Stark shift of FSeI at 30 kV/cm

Treat FSeI as a rigid rotor with principal axes a, b and c, ignoring nuclear spin. Its calculated dipole (B3LYP/def2-TZVPPD) is 0.75 D along the a axis and 1.36 D along the b axis. With no angular momentum about the field, a state is a function of the field's direction n = (x, y, z) in the frame (a, b, c). In GHz, with its rounded rotational constants, a coupling of 0.5034 per D·kV/cm and L = −i n×∇ on the unit sphere,

H = 11.7 L_x² + 1.33 L_y² + 1.19 L_z² − 11.3x − 20.5y.

Bound its lowest eigenvalue E, and how well 30 kV/cm orients the dipole. All claims are about this model, not about experiment.

Bounds, including derived ones and any figure marked "at least", are rounded outwards (lower ones down, upper ones up), and the field term's minimum is rounded down. Gaps and percentages come from the printed bounds.

The field term alone gives E ≥ −23.4082. To use the kinetic energy, take Barta's bound E ≥ min Hψ/ψ with ψ = exp(k·n). The linear part of this local energy is (2.52k_x − 11.3)x + (12.89k_y − 20.5)y, when k_z = 0, and the rest is −11.7(n×k)_x² − 1.33(n×k)_y² − 1.19(n×k)_z². Cancelling the linear part, with k ≈ (4.48, 1.59, 0), proves E ≥ −56.4, worse than before. The better choice k = (0.9, 0.8, 0) has

Hψ/ψ ≈ −9.032x − 10.188y − 0.762x² + 1.714xy − 0.964y² − 8.565z².

Add 8.57(x² + y² + z² − 1), which is zero, and complete the squares:

7.808(x + 0.1097y − 0.5784)² + 7.512(y − 0.6121)² + 0.0047z² − 13.997.

Done in exact fractions, this gives E ≥ −14.00.

From above, k = (1.4, 1.1, 0) has |⟨n⟩| = coth 2|k| − 1/(2|k|) = 0.720788, with |k| = 1.78045, and energy (0.720788/1.78045)(1.26·1.4² + 6.445·1.1² − 11.3·1.4 − 20.5·1.1). Hence E ≤ −11.37.

For a convergent ladder, keep the spherical harmonics up to J, and within the rest replace the field term by its minimum, about −23.4082. That lowers H and leaves only shell J + 1 coupled; higher shells lie above 1.19(J + 2)(J + 3) − 23.4082. At J = 0 the coupled levels solve E = −11.3²/[3(−20.89 − E)] − 20.5²/[3(−10.52 − E)], the rest of shell 1 lies at −10.38, and the bound is the least of all these.

J | lower | Ritz (upper) | gap/|E| | time
0 | −25 | 0 | 216% | 5 ms
1 | −18.8 | −9.6 | 79% | 6 ms
2 | −12.7 | −11.3 | 12% | 5 ms
3 | −11.623 | −11.582 | 0.35% | 5 ms
4 | −11.5985 | −11.5971 | 0.012% | 6 ms
5 | −11.597962 | −11.597930 | 0.00028% | 10 ms
6 | −11.597952 | −11.597951 | 8.6×10⁻⁶% | 10 ms

So the exponentials miss E by 21% from below and 2.0% from above, and the ladder passes them at J = 2 and J = 3. Second-order perturbation theory, −(11.3²/2.52 + 20.5²/12.89)/3 = −27.8, is too low by at least 16. Harmonic libration about the field, with quanta 7.464 and 20.85, gives half their sum less 23.4082, or −9.25, too high by at least 2.3. Taken alone, the dipole along a gives [−6.6172, −6.6171] and the dipole along b gives [−8.1040, −8.1039]; their sum is too low by at least 3.1.

E is concave in the field, and its slope against the relative field is −√(11.3² + 20.5²)⟨cos⟩, for the angle between dipole and field. At 29.7 and 30.3 kV/cm it is at least −11.43851 and −11.7578, against at most −11.59795 midway. So (−11.43851 + 11.59795)/0.01 ≤ √(11.3² + 20.5²)⟨cos⟩ ≤ (−11.59795 + 11.7578)/0.01, and for FSeI ⟨cos⟩ lies in [0.6811, 0.6829]. The last Ritz state has ⟨n⟩ = (0.547, 0.477, 0), uncertified, for a dipole along (0.483, 0.876, 0). The next eigenvalue of this H, 2.52 above E without a field, lies in [−4.508164, −4.508148] by the last row's matrices, which is 7.08978 to 7.08981 above it.

Gaps and ratios use the printed bounds unless stated. Intermediate decimals and uncertified values are each rounded from full precision. The comparisons with E use the table's best bounds, which are tighter than the worked exponentials'.